Raising a lower bound for paired electrons, a few operators at a time: 4 electrons in 4 orbitals of the singlet C[C]N=C=O

The singlet C₃H₃NO (SMILES C[C]N=C=O, with its heavy atoms numbered from the left). Bond lengths in Å: C2–N 1.31. We keep 4 electrons in 4 localized RHF/6-31G orbitals, and freeze the other 32. Filled in the mean field: 1 = σ(C2–N), 2 = sp(C2). Empty: 3 = p(C2), 4 = σ*(C2–N).

We keep only the states in which every orbital is empty or holds a pair (seniority zero), so that each orbital is a pseudospin. Let b_p remove the pair from orbital p, and n_p = b_p†b_p. Operators on different orbitals commute, b_p b_p = 0 and b_p b_p† = 1 − n_p. Then H = Σ ε_p n_p + Σ_(p<q) [V_pq n_p n_q + K_pq (b_p†b_q + b_q†b_p)], where ε is the energy of a pair, V the repulsion of two pairs and K the exchange integral. It is defined by these rounded values, in millihartree, and any others are zero.
ε1 = −4549, ε2 = −3191, ε3 = −2929, ε4 = −2158
V12 = 1679, V13 = 1948, V14 = 2495, V23 = 1950, V24 = 1908, V34 = 2096
K12 = 18, K13 = 20, K14 = 159, K23 = 66, K24 = 41, K34 = 40

E₀ is the lowest energy of this H for 2 pairs. Leaving out states can only raise the energy, so a lower bound for this H is not one for the whole active space. ⟨H⟩ is linear in the moments, the expectation values of normal-ordered products. As H is real, we can take the state to be real, so that a product and its adjoint have the same moment. Minimizing ⟨H⟩ over all values of the moments that meet a chosen set of necessary conditions is a semidefinite program, and gives a lower bound (the moment or sum-of-squares hierarchy, or bootstrap).

The conditions that we impose are:
- Products of occupations have the moments of some probability distribution over determinants with 2 pairs. Any other moment has the box bounds ±0.5.
- The square O†O has ⟨O†O⟩ ≥ 0 for every real combination O of the operators in a chosen basis, so that their moment matrix ⟨A†B⟩ is positive semidefinite. The basis can hold products of b, b† and n on up to two orbitals. The matrix has a block for each change in the number of pairs: b (with nb), b† (with nb†), b†b (with 1, n and nn), bb and b†b†. A moment enters the program when it first appears in H or in a condition, so a larger basis can bring new unknowns. So we test a candidate on the known part of its matrix, leaving out the operators whose products with it are new moments.

This H is small enough to diagonalize, so we do that first. To make a trial state, we take the main kets of the exact lowest state, and optimize and round their amplitudes. This trial state, which we don't normalize, gives an upper bound. Its kets list the orbitals that hold a pair.
ψ = 500|1 2⟩ − 60|1 3⟩ − 30|2 4⟩ − 9|1 4⟩ − 4|2 3⟩ + 4|3 4⟩
Its energy is U ≈ −6079.475, and its correlation energy, counted from its first ket, is 18.5. The orbitals hold 1.99, 1.97, 0.03 and 0.01 electrons. By the gap we mean U minus the lower bound, and by a gain or loss a rise or fall of the lower bound. We also use E₀ to judge our progress and decide when to stop.

We start with these operators in the basis:
Block b: b1, b2, b3, b4
The bound is then −6096.38.

At each step we look for single operators or small groups that would rule out the current minimizer, and shortlist them, mainly by cheap estimates that use ψ. We try each candidate by solving again, and keep the one that raises the bound most per operator. Those that we show or work through are picked afterwards: the winner, and a sample that favours large gains and violations. Choices are made before rounding, and ties or very near ties are broken arbitrarily. Gains, losses and computed bounds follow from the rounded gaps, so a very small gain or loss shows as zero. Moments, matrix entries, weights and other diagnostics are each rounded from unrounded values, so they can disagree in the last digits, or show as zero when small. Numbers are computed in floating point unless they are called proved. Proved bounds are rounded outwards, and the windows between them come from the printed numbers, as do percentages. By the minimizer we mean the optimal moments, taken near their analytic centre if they aren't unique.

The dual solution is a certificate: it writes ⟨H⟩ as the bound plus nonnegative terms, such as weighted squares. A term's slack is its value in ψ, so the slacks add up to the gap and show where the bound, or ψ, falls short. In a tight certificate, an operator's square can therefore have a large weight only if the operator nearly annihilates ψ. A certificate's split into squares isn't unique, so squares that we quote in different places can come from different splits. In tables, O combines the new operators, and perhaps some already in the basis, so that its square has a negative average at the minimizer.

Step 1. The gap is 16.90. We try 22 candidates, and show 6.
Terms with most slack, taking at most one from each block: 25(0.5 + ⟨b1†b2⟩) has 12.5; 776⟨n2n4⟩ has 2.7.
add | O | ⟨O†O⟩ | in ψ | gain
1, b2†b1, n1n2 | b2†b1 − 0.6 n1n2 + 0.8 | −0.73 | 0.069 | 11.90
n1, b1†b2, n1n2 | b1†b2 + 0.8 n1 − 0.5 n1n2 | −0.70 | 0.10 | 12.48
n1b2 | b2 − 0.9 n1b2 + 0.4 b1 | −0.23 | 0.17 | 12.28
b1†, b2†, n1b2† | b1† + 0.7 b2† + 0.7 n1b2† | −1.4 | 0.04 | 12.48
b2†, n2b1† | b2† + n2b1† | −1.0 | 0.02 | 12.48
n1b2†, n2b1† | n1b2† + n2b1† | −1.0 | 0.02 | 12.48
We keep n1b2. To see why n1b2 and b2 go together, note that n1b2|1 2⟩ = b2|1 2⟩. So this ket of ψ is annihilated by n1b2 − b2. Its square averages to 0.004 in ψ, against 1.0 for n1b2 alone. The new certificate has n1b2 in the square of b2 − n1b2 + …, with weight 777.

If a square averages to −v at the minimizer, forcing it up to zero should raise the bound by about kv²/2, where k is its stiffness. A new operator often gains more than that, since it allows other squares too. One extra solve gives the stiffness of every square: 1/k = gᵀ(∇²Φ)⁻¹g, where g is the gradient of that average with respect to the independent moments, and Φ = −μ Σ log det is the interior-point solver's barrier, summed over the blocks and scalar inequalities, at the central path's point with μ = gap/200. These estimates can be a poor guide, so we leave them out at steps where box bounds account for much of the gap, and out of a step's table, or its set of worked examples, if that has an estimate far above the gap.

Step 2. The gap is 4.62. We try 23 candidates, and show 9.
Terms with most slack: the square of b2 − 0.97 n1b2 + 0.56 b4 + 0.14 b3 + … with weight 707 has 3.3.
The minimizer has ⟨b1†b4⟩ = −0.085 (−0.060 in ψ; coefficient 318 in ⟨H⟩, counting every term with this moment), ⟨n1⟩ = 0.9997 and ⟨n1n4⟩ = 0.01. For O = b1† + 0.1 n1b4†,
⟨O†O⟩ = [1 − ⟨n1⟩] + 0.01[⟨n1⟩ − ⟨n1n4⟩] + 0.2⟨b1†b4⟩ = 0.0003 + 0.0099 − 0.0170 = −0.0068, against 0.0016 in ψ.
Adding b1† and n1b4† would give the enlarged matrix the lowest eigenvalue −0.0069, whose eigenvector's square has stiffness 120000, which suggests a gain of 2.9. They gain 2.49.
Other candidates:
add | lowest eigenvector of the enlarged matrix | eigenvalue −v | eigenvector's square in ψ | k | kv²/2 | gain
n1b3 | 0.8 b3 − 0.5 n1b3 + … | −0.00051 | 0.00035 | 820000 | 0.11 | 0.24
n1b4 | 0.8 b4 − 0.5 n1b4 + 0.07 b1 + … | −0.0042 | 0.00042 | 310000 | 2.7 | 2.49
b1†, b2†, b3† | 0.8 b1† + 0.6 b2† + 0.1 b3† | −0.016 | 0.0035 | 1900 | 0.24 | 0.53
b1†, b2†, n1b3† | 0.8 b1† + 0.6 b2† + 0.1 n1b3† | −0.016 | 0.0036 | 1900 | 0.24 | 0.53
b1†, b4†, n4b1† | 0.7 b1† + 0.7 n4b1† + 0.1 b4† | −0.014 | 0.0012 | 30000 | 2.9 | 2.49
b1†, n1b2†, n1b3† | 0.8 b1† + 0.6 n1b2† + 0.1 n1b3† | −0.016 | 0.0035 | 1900 | 0.24 | 0.53
b1†, n1b4†, n4b1† | 0.7 b1† + 0.7 n4b1† + 0.1 n1b4† | −0.014 | 0.0012 | 30000 | 2.9 | 2.49
b1†b2†, b1†b4† | 0.7 b1†b2† − 0.7 b1†b4† | −0.0014 | 0.00013 | 230000 | 0.23 | 0.20
We keep n1b4. Note that n1b4|1 4⟩ = n1b2|1 2⟩. These kets have amplitudes −9 and 500 in ψ, so they cancel in n1b4 + 0.018 n1b2. Its square averages to 0 in ψ, against 0.00032 for n1b4 alone. The new certificate has n1b4 in the square of n1b4 − 0.57 b4 − 0.04 b1 + 0.017 n1b2 + …, with weight 4278.

Step 3. The gap is 2.126. We try 22 candidates, and show 9.
Terms with most slack: the square of b2 − 0.93 n1b2 + 0.66 b4 − 0.62 n1b4 + … with weight 206 has 1.9.
(a) The minimizer has ⟨b1†b2⟩ = −0.064 (0.00 in ψ; coefficient 36 in ⟨H⟩), ⟨n1⟩ = 1.00, ⟨n2⟩ = 0.98 and ⟨n1n2⟩ = 0.981. For O = b2 − n1b2 + 0.9 b1 − 0.9 n2b1,
⟨O†O⟩ = ⟨n2⟩ + 1.81⟨n1n2⟩ + 0.81⟨n1⟩ − 3.62⟨n1n2⟩ + 1.8⟨b1†b2⟩ = 0.980 + 1.776 + 0.810 − 3.551 − 0.115 = −0.100, against 0.019 in ψ.
Adding n2b1 would bring in the new moments ⟨n2b1†b3⟩ and ⟨n2b1†b4⟩. It gains 1.317.
(b) The minimizer has ⟨b1†b2⟩ = −0.06 (0.00 in ψ; coefficient 36 in ⟨H⟩). For A = b1†b2, B = n1 and C = n1n2,
⟨A†A⟩ = ⟨n2⟩ − ⟨n1n2⟩ = 0.004
⟨A†B⟩ = ⟨b1†b2⟩ = −0.064, ⟨B†B⟩ = ⟨n1⟩ = 1.00
⟨A†C⟩ = 0, ⟨B†C⟩ = ⟨n1n2⟩ = 0.98, ⟨C†C⟩ = ⟨n1n2⟩ = 0.98
So O = A + 0.7B − 0.7C has ⟨O†O⟩ = −0.076, against 0.013 in ψ.
Adding n1, b1†b2 and n1n2 gains 1.317.
Gains from other candidates: the constant, b1†b2 and n2 → 1.309; b1†, b3† and n1b2† → 1.616; b1†, n1b2† and n2b1† → 1.317; b2†, n1b2† and n2b1† → 1.317; b2† and n2b1† → 1.309; n1b2† and n2b1† → 1.317; b1†b2† and b1†b4† → 1.214.
We keep n2b1. The new certificate has n2b1 in the square of b2 − n1b2 + 0.17 b1 − 0.17 n2b1, with weight 79.

Step 4. The gap is 0.809. We try 22 candidates, and show 11.
Terms with most slack: the square of b3 + 0.8 b4 + 0.74 b2 − 0.71 n1b4 + … with weight 147 has 0.40; 1285⟨n2n3⟩ has 0.08.
(a) The minimizer has ⟨n1n3⟩ = 0.0121 (0.0141 in ψ), ⟨n1n2⟩ = 0.98 and ⟨n1b2†b3⟩ = −0.119. For O = n1b3 + 0.1 n1b2,
⟨O†O⟩ = ⟨n1n3⟩ + 0.01⟨n1n2⟩ + 0.2⟨n1b2†b3⟩ = 0.0121 + 0.0098 − 0.0238 = −0.0019, against 0.00039 in ψ.
Adding n1b3 would give eigenvalue −0.0038 and stiffness 21000, so we expect 0.15. It gains 0.071.
(b) The minimizer has ⟨n2b1†b3⟩ = −0.032 (−0.008 in ψ; coefficient 0 in ⟨H⟩) and ⟨n2n3⟩ = 0. For O = n2b3 + 0.03 n2b1,
⟨O†O⟩ = ⟨n2n3⟩ + 0.0009⟨n1n2⟩ + 0.06⟨n2b1†b3⟩ = 0.00000 + 0.00088 − 0.00192 = −0.00104, against 0.00048 in ψ.
Adding n2b3 would bring in the new moments ⟨n2b3†b4⟩ and ⟨n1n2b3†b4⟩, and give eigenvalue −0.0017 and stiffness 99000, so we expect 0.14. It gains 0.396.
Gains from other candidates: b1†b2 and b4†b2 → 0.121; n2b4 → 0.121; n3b4 → 0.082; b1†, n2b1† and n1b4† → 0.122; b1†, n2b1† and n2b4† → 0.121; b2†, n2b1† and n2b4† → 0.331; b4†, n2b1† and n4b1† → 0.122; n2b1† and n1b4† → 0.119; b1b2 and b2b4 → 0.121.
We keep n2b3. The new certificate has n2b3 in the square of n2b3 − 0.23 b3 − 0.03 b2 + …, with weight 2357.

Step 5. The gap is 0.413. We try 22 candidates, and show 9.
Terms with most slack: the square of b2 − 0.98 n1b2 + 0.76 b4 − 0.75 n1b4 + … with weight 82 has 0.38.
The minimizer has ⟨n3n4⟩ = 0.0036 (0.000 in ψ), ⟨n1b3†b4⟩ = 0.00233 (0.00212 in ψ; coefficient 0 in ⟨H⟩), ⟨n3⟩ = 0.0146 and ⟨n1n4⟩ = 0.00037. For O = n1b4 − 0.2 b3 + 0.2 n4b3,
⟨O†O⟩ = ⟨n1n4⟩ + 0.04⟨n3⟩ + 0.04⟨n3n4⟩ − 0.4⟨n1b3†b4⟩ − 0.08⟨n3n4⟩ = 0.000370 + 0.000584 + 0.000144 − 0.000932 − 0.000288 = −0.000122, against 0.000038 in ψ.
Adding n4b3 would bring in 4 new moments, and give eigenvalue −0.00013 and stiffness 12000000, so we expect 0.10. It gains 0.129.
Other candidates:
add | eigenvector | −v | in ψ | k | kv²/2 | gain
b3†b2, n1n3 | n1n3 + 0.1 b3†b2 | −0.0036 | 0.00005 | 78000 | 0.51 | 0.131
n1b3 | 0.8 n1b3 + 0.5 b3 + 0.08 n1b2 + 0.08 b2 + … | −0.0058 | 0.00001 | 30000 | 0.50 | 0.133
n2b4 | 0.8 n2b4 + 0.5 b4 + 0.05 n2b1 + 0.04 b1 + … | −0.0058 | 0.00001 | 30000 | 0.50 | 0.132
n3b4 | 0.7 n2b3 − 0.5 b4 + 0.5 n3b4 + 0.1 b3 + … | −0.00036 | 0.00067 | 730000 | 0.047 | 0.129
b4†, n2b1†, n4b1† | 0.8 n2b1† + 0.5 n4b1† + 0.08 b4† | −0.0056 | 0.00008 | 30000 | 0.47 | 0.132
n2b1†, n4b1†, n2b4† | 0.8 n2b1† + 0.5 n4b1† + 0.08 n2b4† | −0.0057 | 0.00007 | 30000 | 0.49 | 0.130
n2b1†, n2b4† | n2b1† + 0.06 n2b4† | −0.0035 | 0.00007 | 78000 | 0.48 | 0.128
b1b2, b1b3 | b1b3 + 0.1 b1b2 | −0.0036 | <0.00001 | 80000 | 0.52 | 0.133
We keep n1b3. Note that n1b3|1 3⟩ = n1b2|1 2⟩. These kets have amplitudes −60 and 500 in ψ, so they cancel in n1b3 + 0.12 n1b2. Its square averages to 0 in ψ, against 0.014 for n1b3 alone. The new certificate has n1b3 in the square of n1b3 − 0.48 b3 + 0.48 n2b3 + 0.13 n1b2 + …, with weight 1019.

Step 6. The gap is 0.280. We try 25 candidates, and show 9.
The minimizer has ⟨n1b2†b4⟩ = −0.0191 (−0.0177 in ψ; coefficient 0 in ⟨H⟩). For A = b1†b2† and B = b1†b4†,
⟨A†A⟩ = 1 − ⟨n1⟩ − ⟨n2⟩ + ⟨n1n2⟩ = 0.00001
⟨A†B⟩ = ⟨b2†b4⟩ − ⟨n1b2†b4⟩ = 0.00040, ⟨B†B⟩ = 1 − ⟨n1⟩ − ⟨n4⟩ + ⟨n1n4⟩ = 0.0001
So O = A − 0.9B has ⟨O†O⟩ = −0.00063, against 0.00023 in ψ.
Adding b1†b2† and b1†b4† would give eigenvalue −0.00036 and stiffness 1300000, so we expect 0.084. They gain 0.080.
Other candidates:
add | O | ⟨O†O⟩ | in ψ | gain
n4b2 | b4 + 0.62 n1b2 − 0.6 b2 + 0.6 n4b2 + 0.06 n2b1 | −0.00041 | 0.00016 | 0.088
b1†, b2†, b4† | b1† + 0.5 b2† + 0.1 b4† | −0.0040 | 0.0055 | 0.194
b1†, b2†, n1b4† | b1† + 0.5 b2† + 0.1 n1b4† | −0.0041 | 0.0055 | 0.194
b1†, b2†, n2b3† | b2† + 0.8 b1† + 0.1 n2b3† | −0.010 | 0.0050 | 0.190
b1†, b4†, n1b2† | b1† + 0.5 n1b2† + 0.1 b4† | −0.0041 | 0.0055 | 0.194
b2†, n2b1†, n2b3† | b2† + 0.8 n2b1† + 0.1 n2b3† | −0.010 | 0.0050 | 0.190
b3†, n1b2†, n2b1† | n1b2† + 0.8 n2b1† + 0.1 b3† | −0.010 | 0.0050 | 0.189
n1b2†, n2b1†, n1b3† | n1b2† + 0.8 n2b1† + 0.1 n1b3† | −0.010 | 0.0050 | 0.191
We keep n4b2. The new certificate has n4b2 in the square of b4 − n1b4 − 0.53 b2 + 0.53 n4b2 + …, with weight 345.

Step 7. The gap is 0.192. We try 23 candidates, and show 10.
Terms with most slack: the square of b4 − n1b4 + 0.17 b2 − 0.17 n1b2 + … with weight 1735 has 0.121.
(a) The minimizer has ⟨b1†b2⟩ = −0.0059 (0.002 in ψ; coefficient 36 in ⟨H⟩), ⟨n1⟩ = 0.9962, ⟨n2⟩ = 0.985, ⟨n1n2⟩ = 0.9814, ⟨n1n3⟩ = 0.01, ⟨n1b2†b3⟩ = −0.119 and ⟨n2b1†b3⟩ = −0.010. For O = n1b2† + 0.8 n2b1† + 0.1 n1b3†,
⟨O†O⟩ = [⟨n1⟩ − ⟨n1n2⟩] + 0.64[⟨n2⟩ − ⟨n1n2⟩] + 0.01[⟨n1⟩ − ⟨n1n3⟩] + 1.6⟨b1†b2⟩ + 0.2⟨n1b2†b3⟩ + 0.16⟨n2b1†b3⟩ = 0.0148 + 0.0023 + 0.0099 − 0.0094 − 0.0238 − 0.0016 = −0.0078, against 0.0050 in ψ.
Adding n1b2†, n2b1† and n1b3† would give eigenvalue −0.0052 and stiffness 9300, so we expect 0.13. They gain 0.103.
(b) The minimizer has ⟨n4b1†b2⟩ = −0.0051 (0.001 in ψ; coefficient 0 in ⟨H⟩), ⟨n1n4⟩ = 0.0004 and ⟨n2n4⟩ = 0.004. For O = n4b1 + 0.7 n4b2,
⟨O†O⟩ = ⟨n1n4⟩ + 0.49⟨n2n4⟩ + 1.4⟨n4b1†b2⟩ = 0.0004 + 0.0020 − 0.0071 = −0.0047, against 0.0035 in ψ.
Adding n4b1 would bring in the new moments ⟨n4b1†b3⟩ and ⟨n2n4b1†b3⟩, and give eigenvalue −0.0043 and stiffness 3700, so we expect 0.034. It gains 0.046.
Gains from other candidates: n1, b1†b4 and b2†b4 → 0.115; b1†, n1b2† and n1b3† → 0.104; b3†, n1b2† and n2b1† → 0.101; b4†, n4b1† and n4b2† → 0.115; n1b2†, n2b1† and n2b3† → 0.101; n1b4†, n4b1† and n4b2† → 0.116; n4b1†, n2b4† and n4b2† → 0.113; b1b2, b1b4 and b2b4 → 0.119.
We keep n4b1. The new certificate has n4b1 in the square of b4 − n1b4 − 0.36 n4b1 − 0.19 n4b2 + …, with weight 437.

Step 8. The gap is 0.146. We try 22 candidates, and show 8.
(a) The minimizer has ⟨n4b1†b2⟩ = −0.0012 (0.0011 in ψ; coefficient 0 in ⟨H⟩), ⟨n1n2⟩ = 0.98, ⟨n1n4⟩ = 0.0004, ⟨n2n4⟩ = 0.0036, ⟨n1b2†b4⟩ = −0.019 and ⟨n2b1†b4⟩ = −0.059. For O = b1b4 + b2b4 + 0.1 b1b2,
⟨O†O⟩ = ⟨n1n4⟩ + ⟨n2n4⟩ + 0.01⟨n1n2⟩ + 2⟨n4b1†b2⟩ + 0.2⟨n1b2†b4⟩ + 0.2⟨n2b1†b4⟩ = 0.0004 + 0.0036 + 0.0098 − 0.0024 − 0.0038 − 0.0118 = −0.0042, against 0.00048 in ψ.
Adding b1b2, b1b4 and b2b4 gains 0.073.
(b) The minimizer has ⟨b1†b2⟩ = −0.002 (0.002 in ψ; coefficient 36 in ⟨H⟩). For A = b1†b4†, B = b2†b4† and C = b3†b4†,
⟨A†A⟩ = 1 − ⟨n1⟩ − ⟨n4⟩ + ⟨n1n4⟩ = 0.0001
⟨A†B⟩ = ⟨b1†b2⟩ − ⟨n4b1†b2⟩ = −0.0012, ⟨B†B⟩ = 1 − ⟨n2⟩ − ⟨n4⟩ + ⟨n2n4⟩ = 0.0144
⟨A†C⟩ = ⟨b1†b3⟩ − ⟨n4b1†b3⟩ = −0.010, ⟨B†C⟩ = ⟨b2†b3⟩ − ⟨n4b2†b3⟩ = −0.119, ⟨C†C⟩ = 1 − ⟨n3⟩ − ⟨n4⟩ + ⟨n3n4⟩ = 0.98
So O = A + B + 0.1C has ⟨O†O⟩ = −0.0039, against 0.00077 in ψ.
Adding b1†b4†, b2†b4† and b3†b4† gains 0.073.
Gains from other candidates: n1, b1†b4 and b2†b4 → 0.069; b1†b2, b4†b2 and n1n4 → 0.070; b1†b4, b2†b4 and n1n2 → 0.068; b4†, n4b1† and n4b2† → 0.069; n2b1†, n2b4† and n4b2† → 0.067; n1b4†, n4b1† and n4b2† → 0.070.
We keep b1b2, b1b4 and b2b4. Note that b2b4|2 4⟩ = b1b2|1 2⟩. These kets have amplitudes −30 and 500 in ψ, so they cancel in b2b4 + 0.06 b1b2. Its square averages to 0 in ψ, against 0.0035 for b2b4 alone. The new certificate has b1b2 in the square of b1b4 + 0.41 b2b4 + 0.04 b1b2, with weight 517.

Step 9. The gap is 0.073. We try 12 candidates, and show 5.
Slack in each block or other part of the certificate, leaving out any that rounds to zero: b 0.072, bb 0.001.
Terms with most slack: the square of b2 − n1b2 − 0.91 n4b2 − 0.83 n2b3 + … with weight 159 has 0.063.
(a) The minimizer has ⟨b1†b2⟩ = −0.0001 (0.0020 in ψ; coefficient 36 in ⟨H⟩). For A = b1†b4†, B = b2†b4† and C = b3†b4†,
⟨A†A⟩ = 1 − ⟨n1⟩ − ⟨n4⟩ + ⟨n1n4⟩ = 0.0001
⟨A†B⟩ = ⟨b1†b2⟩ − ⟨n4b1†b2⟩ = −0.0012, ⟨B†B⟩ = 1 − ⟨n2⟩ − ⟨n4⟩ + ⟨n2n4⟩ = 0.0144
⟨A†C⟩ = ⟨b1†b3⟩ − ⟨n4b1†b3⟩ = −0.010, ⟨B†C⟩ = ⟨b2†b3⟩ − ⟨n4b2†b3⟩ = −0.119, ⟨C†C⟩ = 1 − ⟨n3⟩ − ⟨n4⟩ + ⟨n3n4⟩ = 0.98
So O = A + B + 0.1C has ⟨O†O⟩ = −0.0039, against 0.00077 in ψ.
Adding b1†b4†, b2†b4† and b3†b4† would give eigenvalue −0.0024 and stiffness 64000, so we expect 0.18, except that a gain can't exceed the gap. They gain 0.071.
(b) The minimizer has ⟨b1†b3⟩ = −0.0103 (−0.0080 in ψ; coefficient 40 in ⟨H⟩). For A = n3b1†, B = b3† and C = n2b3†,
⟨A†A⟩ = ⟨n3⟩ − ⟨n1n3⟩ = 0.00016
⟨A†B⟩ = ⟨b1†b3⟩ = −0.01034, ⟨B†B⟩ = 1 − ⟨n3⟩ = 0.9854
⟨A†C⟩ = ⟨n2b1†b3⟩ = −0.00992, ⟨B†C⟩ = ⟨n2⟩ − ⟨n2n3⟩ = 0.98505, ⟨C†C⟩ = ⟨n2⟩ − ⟨n2n3⟩ = 0.9850
So O = A + 0.58B − 0.57C has ⟨O†O⟩ = −0.00033, against 0.000010 in ψ.
Adding b3†, n3b1† and n2b3† would give eigenvalue −0.00019 and stiffness 210000, so we expect 0.004. They gain 0.003.
Gains from other candidates: n3b1 → 0.003; b1†b2†, b1†b3† and b1†b4† → 0.064; b1†b2† and b2†b3† → 0.003.
We keep b1†b4†, b2†b4† and b3†b4†. Note that b2†b4†|1 3⟩ = b3†b4†|1 2⟩. These kets have amplitudes −60 and 500 in ψ, so they cancel in b2†b4† + 0.12 b3†b4†. Its square averages to 0 in ψ, against 0.014 for b2†b4† alone. The new certificate has b3†b4† in the square of b2†b4† + 0.27 b1†b4† + 0.12 b3†b4†, with weight 523, and its cross terms with b3†b4† supply 129 of the coefficient 132 of ⟨b2†b3⟩ in ⟨H⟩.

With 13 operators added, the bound is −6079.477 and the gap is 0.002. We stop here, because little is left to gain in this way.

Putting every allowed operator into the basis would leave a gap of 0.002.

To see which of the first 8 choices still matter, we take each out of the final basis in turn:
operators | gain when added | loss if removed now
n1b2 | 12.28 | 0.000
n1b4 | 2.49 | 0.035
n2b1 | 1.317 | 0.071
n2b3 | 0.396 | 0.001
n1b3 | 0.133 | 0.001
n4b2 | 0.088 | 0.068
n4b1 | 0.046 | 0.071
b1b2, b1b4, b2b4 | 0.073 | 0.071

For a proof in whole numbers, we take the conditions that we chose, and leave out operators or split blocks wherever that loses little. We then search for whole numbers near their sum-of-squares certificate for 40⟨H⟩, by lattice reduction and simulated annealing. Each Gram matrix Z below is given by its lower triangle. It is positive semidefinite, since in Gaussian elimination every pivot is positive, and so Σ Z_AB ⟨A†B⟩ ≥ 0.

n1b4: 106225
b4: −89363 99461
n2b3: 0 0 34063
b3: 836 1600 −23560 23589
n4b1: 15955 −17039 0 633 16894
n1b3: −11246 10410 14801 −15019 −6386 15200
n4b2: −2212 1789 −1801 1548 −4151 0 1306
b1: −5726 6360 −102 167 −1034 562 109 414
b2: −959 1640 −1072 1092 −704 0 177 100 145
n2b1: 362 −364 162 −60 6 61 0 −31 0 10
Pivots: 106225, 24283, 34063, 7068, 13857, 3161, 33, 6.1, 0.03, 0.02

b1b4: 32220
b2b4: 5366 4246
b1b2: 959 364 41
Pivots: 32220, 3352, 0.007

b1†b4†: 64952
b2†b4†: 620 12804
b3†b4†: 633 1548 192
Pivots: 64952, 12798, 0.05

Subtract the averages of all these from 40⟨H⟩. For example, these coefficients of 40⟨H⟩ split as follows:
⟨b1†b2⟩: 1440 = 200 (b) + 1240 (b†b†)
⟨b1†b3⟩: 1600 = 334 (b) + 1266 (b†b†)
⟨b1†b4⟩: 12720 = 12720 (b)
⟨b2†b3⟩: 5280 = 2184 (b) + 3096 (b†b†)
⟨b2†b4⟩: 3280 = 3280 (b)
⟨b3†b4⟩: 3200 = 3200 (b)
The part of the remainder that has only occupations is −77948 − 117422⟨n1⟩ − 114981⟨n2⟩ − 140557⟨n3⟩ − 107833⟨n4⟩ + 67171⟨n1n2⟩ + 92758⟨n1n3⟩ + 60303⟨n1n4⟩ + 91057⟨n2n3⟩ + 57610⟨n2n4⟩ + 83648⟨n3n4⟩ − 29602⟨n1n2n3⟩ − 12⟨n1n2n4⟩.
Its values on determinants are −243180 on n1n2, −243169 on n1n3, −243152 on n2n4, −242900 on n1n4, −242690 on n3n4 and −242429 on n2n3.
Every other moment cancels.
So E₀ ≥ −243180/40. The computed bound was −6079.477, so this shorter proof gives up 0.023.

With the trial state, we have proved −6079.500 ≤ E₀ ≤ −6079.475, a window of 0.025, or 0.14% of ψ's correlation energy. Our earlier diagonalization gave E₀ ≈ −6079.477, so the lower bound is off by 0.023 and the upper by 0.002.